Does a four-body molecule of mass ratio 7/2 lie below its two atoms?

In the 3D continuum and in atomic units, two particles of mass 7/2 and charge 1 and two of mass 1 and charge −1 interact by Coulomb forces alone. No exchange symmetry is imposed. Bound E, the bottom of the spectrum at zero total momentum.

Final and intermediate bounds are rounded outwards (lower ones down, upper ones up), with their coefficients rounded in the safe direction. Percentages come from the printed bounds, and any after "at least" is rounded down.

1. Hylleraas and Ore's state. Call the positive particles 3 and 4, a distance R apart. Take ψ = φ + χ, with φ = exp(−(11r₁₃ + 2r₁₄ + 11r₂₄ + 2r₂₃)/2) and χ the same with 1 and 2 swapped. ψ is also unchanged by swapping 3 with 4, or (1, 2) with (3, 4). So the two repulsions, the four attractions and the four ⟨p²⟩ are each equal, and χ² counts as φ². At fixed R the integrals over 1 and 2 factor into convolutions, here divided by 4π.
For φ², in units of 2/1601613, e^(−11r) with e^(−2r) gives f = −(88/R − 1287)e^(−2R) + (88/R + 234)e^(−11R). A factor 1/r on the first gives g = −(234/R − 13689/2)e^(−2R) + (234/R)e^(−11R) and one on the second gives h = (1287/R)e^(−2R) − (1287/R + 13689/2)e^(−11R).
The norm is ∫f²R² ≈ 40441.45, each repulsion is ∫f²R = 129131577/1936 + 7744·ln(169/88) ≈ 71753.63, and the attractions are ∫fgR² ≈ 228319.2 and ∫fhR² ≈ 72843.55. By parts, each p² gives (11∫fgR² + 2∫fhR²)/2 ≈ 1328600.
For φχ, in units of 1/13182, e^(−13r/2) with e^(−13r/2) gives f = (12 + 78R + 169R²)e^(−13R/2). A factor 1/r on the first gives g = (78 + 507R)e^(−13R/2).
The norm is ∫f²R² = 4752/2197, each repulsion is ∫f²R = 1200/169, and the attractions are ∫fgR² = 1512/169. With θ the angle at 1, ∇₁φ·∇₁χ = (11 + (125/4)·cos θ)φχ, and by parts 1 + cos θ averages like 4/(13r₁₃). So each p² gives (125/13)∫fgR² − (81/4)∫f²R² = 92772/2197.
Adding them with the weights 1 and (243/4)², the squared ratio of their units, ⟨pᵢ²⟩ ≤ 30.6551 for all four, and the four attractions less the two repulsions are at least 11.1201. As Σ 1/(2mᵢ) = 9/7, the best dilation gives E ≤ −11.1201²/(4·(9/7)·30.6551) ≤ −0.7843.

2. Equal shares. Drop the repulsions, and let each particle split its kinetic energy equally among its attractive pairs. Each of the 4 pairs is a hydrogen atom, ak² − 1/r ≥ −1/(4a), where k is conjugate to r and a = 1/14 + 1/4 = 9/28. So E ≥ −4/(4·(9/28)) = −28/9 ≥ −3.1112.

3. Tuned shares. Write the momenta as Q/2 + uᵢ for the positive particles and −Q/2 + vⱼ for the negative ones, where Σ uᵢ = Σ vⱼ = 0. Let S = Σ uᵢ² and S′ = Σ vⱼ². The commutators of rᵢⱼ with uᵢ, −vⱼ and Q are 1/2, 1/2 and 1 times the canonical one. The kinetic energy is S/7 + S′/2 + 9Q²/28. Since (1/2)·0.401 + (1/2)·0.75 + 0.4245 = 1, k = 0.401uᵢ − 0.75vⱼ + 0.4245Q is conjugate to rᵢⱼ, and Σ k² ≤ 0.32161S + 1.125S′ + 0.72081Q². With a = 0.444, aΣ k² is at most the kinetic energy, term by term, so E ≥ −4/(4·0.444) = −250/111 ≥ −2.2523.

4. Onsager's argument. Split 1/r = w + s with s = δ/(e^(δr) − 1). At wavenumber cδ, w's Fourier transform is proportional to 1/c² − Σ 2n/(n² + c²)², which is positive (Mathieu). So Σ qᵢqⱼw ≥ 0 with i = j included, and w(0) = δ/2. The w terms of all pairs are at least −(2 + 2)δ/4. Of the s terms keep only the attractions, with the last step's a and Hulthén's ak² − s ≥ −(1 − aδ)²/(4a):
E ≥ −4(1 − 0.444δ)²/(4·0.444) − δ ≥ −2.2523 + δ − 0.444δ². At δ = 1.1, E ≥ −1.6896.

Result: −1.6896 ≤ E ≤ −0.7843. Relative to the binding of two separate atoms, 7/9, the gaps are 299% (equal shares), 189% (tuned shares) and 116% (Onsager). Two separate atoms of reduced mass 7/9 have the energy −7/9. The trial state is at least 0.83% lower, so the system can't split that way (an ion and a free particle aren't examined). Both energies scale with the reduced mass, so that holds at every mass ratio.